Anticommutation bounds for the Ising–Dzyaloshinskii–Moriya model on a fan of 4 triangles

With Pauli matrices X, Y, Z on 6 sites, H is the sum of
2ZᵢZⱼ + XᵢYⱼ − YᵢXⱼ on i–j = 1–2, 1–6, 2–3, 2–6, 3–4, 3–6, 4–5, 4–6, 5–6
Bound its lowest eigenvalue E₀.

Bounds, including those on the stars' eigenvalues, are rounded outwards (lower ones down, upper ones up). Percentages come from the printed bounds.

The 27 terms alone give E₀ ≥ −9×2 − 18×1 = −36. If strings P anticommute in pairs, (Σ cP)² = Σ c². Split H into such groups, and add up their minima:
  2Z₁Z₂ + X₂Y₃ − Y₂X₆ ≥ −√6
  X₁Y₂ + 2Z₂Z₃ + X₂Y₆ ≥ −√6
  −Y₁X₂ − Y₂X₃ + 2Z₂Z₆ ≥ −√6
  2Z₁Z₆ − Y₃X₆ + X₅Y₆ ≥ −√6
  X₁Y₆ + 2Z₃Z₆ − Y₅X₆ ≥ −√6
  −Y₁X₆ + X₃Y₆ + 2Z₅Z₆ ≥ −√6
  2Z₃Z₄ + X₄Y₅ − Y₄X₆ ≥ −√6
  X₃Y₄ + 2Z₄Z₅ + X₄Y₆ ≥ −√6
  −Y₃X₄ − Y₄X₅ + 2Z₄Z₆ ≥ −√6
So E₀ ≥ −9×√6 ≥ −22.046.

Or split H into stars, each with half of each of one site's bonds. Their lowest eigenvalues are at least −2.733 for {1,5}, −3.646 for {2,3,4} and −5.583 for {6}, so E₀ ≥ −21.987.

From above, take a stabilizer state with Z₁Z₂ = X₁Y₂ = Z₃Z₄ = X₃Y₄ = Z₅Z₆ = X₅Y₆ = −1. Then Y₁X₂ = Z₁Z₂·X₁Y₂ = +1, Y₃X₄ = Z₃Z₄·X₃Y₄ = +1 and Y₅X₆ = Z₅Z₆·X₅Y₆ = +1. The other 18 terms average 0, as each anticommutes with one of these (Z₁Z₆ with X₁Y₂, X₁Y₆ with Z₁Z₂, Y₁X₆ with Z₁Z₂, Z₂Z₃ with X₁Y₂, X₂Y₃ with Z₁Z₂, Y₂X₃ with Z₁Z₂, Z₂Z₆ with X₁Y₂, X₂Y₆ with Z₁Z₂, …). So E₀ ≤ −3×2 − 6×1 = −12.

Diagonalization certifies −14.39459 ≤ E₀ ≤ −14.39458. Relative to that upper bound, the groups are 53% off, the stars 53% and the stabilizer state 17%. A moment bound minimizes ⟨H⟩ requiring only ⟨O†O⟩ ≥ 0, for O in the span of 1 and:
  the 18 single Paulis (75 moments after symmetry): E₀ ≥ −22.233, 54% off
  the 27 terms, knowing only which anticommute (Lovász): E₀ ≥ −21.613, 50% off
  the terms, with their true products (189 moments): E₀ ≥ −15.522, 7.8% off
  + all strings on a site or bond (567 moments, 0.1 s): E₀ ≥ −14.583, 1.3% off
  + products of touching terms (832 moments, 1 s): E₀ ≥ −14.39459, <0.001% off
  + products of any two terms (1045 moments, 8 s): E₀ ≥ −14.39459, <0.001% off

Uncertified means of each type of term:
term | Lovász | last relaxation | a ground state
ZZ | −0.834 | −0.428 | −0.428
XY | −0.366 | −0.372 | −0.372
YX | 0.366 | 0.372 | 0.372